Stretching zero-point energy of 1-bromo-1,2,2,2-tetrafluoroethane

Consider the 7 bonds of 1-bromo-1,2,2,2-tetrafluoroethane (SMILES FC(Br)C(F)(F)F), leaving out all other motion: 1 is C–Br (1.950 Å, a = 1.57 Å⁻¹); 2 is C–C (1.537 Å, a = 1.81 Å⁻¹); 3 is C–F (1.340 Å, a = 2.11 Å⁻¹); 4 is C–F (1.331 Å, a = 2.11 Å⁻¹); 5 is C–F (1.336 Å, a = 2.11 Å⁻¹); 6 is C–F (1.349 Å, a = 2.08 Å⁻¹); 7 is C–H (1.099 Å, a = 1.95 Å⁻¹). With Δrᵢ a bond's extension and aᵢ its Morse parameter, let xᵢ = aᵢΔrᵢ ∈ ℝ, pᵢ = −i∂/∂xᵢ and yᵢ = 1 − exp(−xᵢ). Wilson's kinetic matrix and B3LYP/def2-SVP force constants, rounded and without couplings under 0.4%, give symmetric matrices g and f. In cm⁻¹, H = p·gp + y·fy, with

p·gp = 3.99p₁² + 9.2p₂² + 10.2(p₃² + p₄² + p₅²) + 9.92p₆² + 68.9p₇² − 2.9p₁p₂ − 3.2p₁p₆ − 2.5p₁p₇ − 3.4(p₂p₃ + p₂p₆) − 4.1(p₂p₄ + p₄p₅) − 3.7p₂p₅ − 3.3p₂p₇ − 3.9(p₃p₄ + p₃p₅ + p₆p₇),
y·fy = 27500y₁² + 33600y₂² + 36200y₃² + 37900y₄² + 37100(y₅² + y₆²) + 35500y₇² + 3000y₁y₂ + 480y₁y₃ + 450y₁y₄ + 750y₁y₅ + 8600y₁y₆ + 760y₁y₇ + 4300y₂y₃ + 4200(y₂y₄ + y₂y₅) + 4000y₂y₆ + 390y₂y₇ + 9600y₃y₄ + 9500(y₃y₅ + y₄y₅) + 830y₃y₆ + 800y₄y₆ + 620y₅y₆ + 2400y₆y₇.

Bound its lowest eigenvalue E. All claims are about this model, not about experiment.

Bounds, including any figure marked "at least", are rounded outwards (lower ones down, upper ones up); within lower bounds, ε and d·η/2 are rounded up. The percentages below come from the printed numbers.

Uncoupled, each bond would be a Morse oscillator with energy √(gᵢᵢfᵢᵢ) − gᵢᵢ/4, in all 330.250 + 553.686 + 605.101 + 619.206 + 612.609 + 604.176 + 1546.728 = 4871.756. Since |2gᵢⱼpᵢpⱼ| ≤ ε(gᵢᵢpᵢ² + gⱼⱼpⱼ²) for ε = |gᵢⱼ|/√(gᵢᵢgⱼⱼ), and likewise for f, paying for the cross terms leaves the shares (0.429, −0.063, 0.44, 0.395, 0.416, 0.492, 0.783) of the gᵢᵢ and (0.775, 0.706, 0.658, 0.666, 0.662, 0.742, 0.947) of the fᵢᵢ. With a share that is negative, this way of separating the bonds gives no useful bound.

Completing a square with any vector field F(x) gives p·gp ≥ div F − F·g⁻¹F. Take F = N(y − η) for a matrix N with diagonal d, so that div F = Σdᵢ(1 − yᵢ), and put η = f⁻¹d/2. What remains is a quadratic form, and

E ≥ tr N − d·η/2 whenever f − Nᵀg⁻¹N ⪰ 0.

For N = diag(191.4, 255.2, 438.2, 431.1, 433.9, 447.9, 1439.9) that matrix has the pivots 16300, 23000, 12500, 13100, 10900, 9760, 0.228, and E ≥ 3637.6 − 19.00. The choice N = √(gf) makes the matrix vanish. Its trace is half the sum of the harmonic frequencies 579.8, 869.8, 1167.9, 1240.2, 1262.8, 1286.4, 3126.9, which before their rounding is at least 4766.92. It has d = (311.09, 525.88, 584.77, 597.07, 591.30, 594.18, 1562.64) and η = (0.00385, 0.00602, 0.00605, 0.00594, 0.00600, 0.00635, 0.0217), whose unrounded values give d·η/2 ≤ 26.36.

From above, take the product of exp(−bᵢ(1 − mᵢ)xᵢ + bᵢyᵢ), with b = (83.02, 60.43, 59.57, 60.96, 60.31, 61.15, 22.7) and means ⟨y⟩ = m = (0.00417, 0.0064, 0.00627, 0.00618, 0.00624, 0.00646, 0.0217). Its energy is 2424.06 (kinetic) + 2424.06 (variances) + 27.12 (m·fm). Ritz's method multiplies it by polynomials in y. Each distance below is to the best opposite bound, 4740.56 or 4741.05, relative to the anharmonic correction 26.36.

method | bound | distance | time
N diagonal | ≥ 3618.60 | 4260% | 30 ms
N on bonds that meet (31 entries) | ≥ 4724.3 | 64% | 40 ms
N full (49 entries) | ≥ 4740.56 | 1.9% | 20 ms
degree 0 (1 function) | ≤ 4875.3 | 511% | 40 ms
degree 2 (36 functions) | ≤ 4757.1 | 63% | 50 ms
degree 4 (330 functions) | ≤ 4743.2 | 10% | 70 ms
degree 6 (1716 functions) | ≤ 4741.31 | 2.8% | 200 ms
degree 8 (6435 functions) | ≤ 4741.05 | 1.9% | 600 ms

So 4740.56 ≤ E ≤ 4741.05 for 1-bromo-1,2,2,2-tetrafluoroethane, and the uncoupled value is too high by at least 130.

Forcing some entries of N to zero, and maximizing its trace again, shows what the 5 kinds of pair with the largest |NᵢⱼNⱼᵢ| are worth; the loss is the fall in the lower bound. Couplings are relative to the geometric mean of the diagonal, and the correlation of the y's is the Ritz state's.

pairs | bonds | in g | in f | correlation | loss
(2,4) | C–C, C–F | −0.212 | 0.059 | −0.138 | 110
(2,5) | C–C, C–F | −0.191 | 0.059 | −0.127 | 93
(1,2) | C–Br, C–C | −0.239 | 0.049 | −0.152 | 92
(2,3) | C–C, C–F | −0.175 | 0.062 | −0.120 | 83
(2,6) | C–C, C–F | −0.178 | 0.057 | −0.118 | 69

For other masses, recalculate the full N, and the Ritz value at degree 8 with b and m adapted to the new g. A deuteron on bond 7 makes g₇₇ = 37.12 and 4328.56 ≤ E ≤ 4329.07.

Gaps and ratios use the printed bounds unless stated. Intermediate decimals and uncertified values are each rounded from full precision. The final lower bound is that of the full N, kept to eight decimals.